Certified correlations of a spin-½ Heisenberg strip with two sites, one hexagon and two heptagons per cell

Each cell n ∈ ℤ has spins aₙ and bₙ of length ½ (ħ = 1), and

H = Σₙ [aₙ·bₙ₊₁ + bₙ·aₙ₊₂ + 0.5 aₙ·aₙ₊₂].

Bound the mean of O = aₙ·aₙ₊₁, averaged over n, in every ground state, and then other correlations.

Bounds are rounded outwards (lower ones down, upper ones up). Widths come from the printed bounds.

The spectrum of O runs from −0.75 to 0.25. A matrix-product state of bond dimension χ = 48 has energy at most U = −0.9191 per cell. A ground state of H is a trial state for H + tΣₙO, so if that operator's energy is at least L(t), then t⟨O⟩ ≥ L(t) − U.

For t = 2, that operator is the sum of the translates of

K = 0.8 a₁·b₂ + 0.2 a₂·b₃ + 0.2 b₁·a₃ + 0.8 b₂·a₄ + 0.25 a₁·a₃ + 0.25 a₂·a₄ + 0.6 a₁·a₂ + 0.8 a₂·a₃ + 0.6 a₃·a₄.

The sectors of K begin at −1.5223 for total spin ½, −1.428 for 3/2, −0.358 for 5/2 and 1.125 for 7/2. So ⟨O⟩ ≥ (−1.523 + 0.9191)/2 ≥ −0.302.

For t = −1, take

K = a₁·b₂ + b₂·a₄ + 0.25 a₁·a₃ + 0.25 a₂·a₄ − 0.48 a₁·a₂ − 0.04 a₂·a₃ − 0.48 a₃·a₄.

The cluster also holds b₁ and b₃, which this operator leaves free but the sectors count. The sectors of K begin at −1.09301 for total spin ½, −1.09301 for 3/2, −1.091 for 5/2 and 0.375 for 7/2. So ⟨O⟩ ≤ (−1.094 + 0.9191)/(−1) ≤ 0.175.

Averaged over translations, any state's density matrix on the consecutive sites a₁, b₁, a₂, b₂, a₃, b₃, a₄, b₄, a₅, b₅ (written a₁…b₅) has equal marginals on its first and last eight spins. Minimizing the energy over all such matrices, at round values of t picked with hindsight from the optimization below, gives:

t | L(t) | ⟨O⟩
−2 | −1.178 | ≤ 0.130
−1 | −1.035 | ≤ 0.116
−0.5 | −1.011 | ≤ 0.184
1 | −1.126 | ≥ −0.207
2 | −1.303 | ≥ −0.192
5 | −2.318 | ≥ −0.280

With t optimized for each side, and shown rounded, the interval closes as follows. Each row rests on separate certificates, which are not printed. Widths are fractions of the operator's spectral range.

best cluster tried of each length, by L(0) | L(0) | best t (lower, upper) | ⟨O⟩ | width | time
a₁…a₃ | −1.512 | 3.42, −8.8 | −0.349 to 0.238 | 59% | 0.07 s
a₁…b₃ | −1.512 | 3.87, −8.8 | −0.310 to 0.238 | 55% | 0.1 s
a₁…a₄ | −1.096 | 2.44, −0.964 | −0.259 to 0.168 | 43% | 0.1 s
a₁…b₄ | −1.035 | 1.6, −1.09 | −0.201 to 0.130 | 33% | 0.2 s
a₁…a₅ | −1.026 | 1.54, −1.27 | −0.194 to 0.116 | 31% | 0.3 s
a₁…b₅ | −1.022 | 1.73, −1.19 | −0.191 to 0.113 | 30% | 1 s

Without any U, a₁…b₅ allows −0.468 to 0.25; with U = −0.562 (χ = 1), −0.348 to 0.25; with U = −0.668 (χ = 2), −0.306 to 0.242; with U = −0.819 (χ = 4), −0.241 to 0.180; with U = −0.893 (χ = 8), −0.205 to 0.133.

The same method bounds other means. The last two columns, from the density matrix that gives L(0) and from the trial state, are uncertified.

operator | spectral range | proved on a₁…b₅ | width | at L(0) | trial state
aₙ·bₙ₊₁ | 1 | −0.704 to −0.180 | 52% | −0.490 | −0.429
aₙ·aₙ₊₂ | 1 | −0.291 to 0.104 | 40% | −0.083 | −0.121
aₙ·bₙ | 1 | −0.133 to 0.183 | 32% | 0.065 | 0.079
aₙ·aₙ₊₁ | 1 | −0.191 to 0.113 | 30% | −0.055 | −0.061
bₙ·bₙ₊₁ | 1 | −0.215 to 0.111 | 33% | −0.070 | −0.067
bₙ·bₙ₊₂ | 1 | −0.285 to 0.111 | 40% | −0.070 | −0.087
aₙ·bₙ₊₂ | 1 | −0.178 to 0.189 | 37% | 0.065 | 0.047
aₙ·aₙ₊₃ | 1 | 0.084 to 0.25 | 17% | 0.247 | 0.177
bₙ·bₙ₊₃ | 1 | 0.100 to 0.25 | 15% | 0.250 | 0.183

The signs of ⟨aₙ·aₙ₊₂⟩, ⟨aₙ·bₙ⟩, ⟨aₙ·aₙ₊₁⟩, ⟨bₙ·bₙ₊₁⟩, ⟨bₙ·bₙ₊₂⟩ and ⟨aₙ·bₙ₊₂⟩ stay open.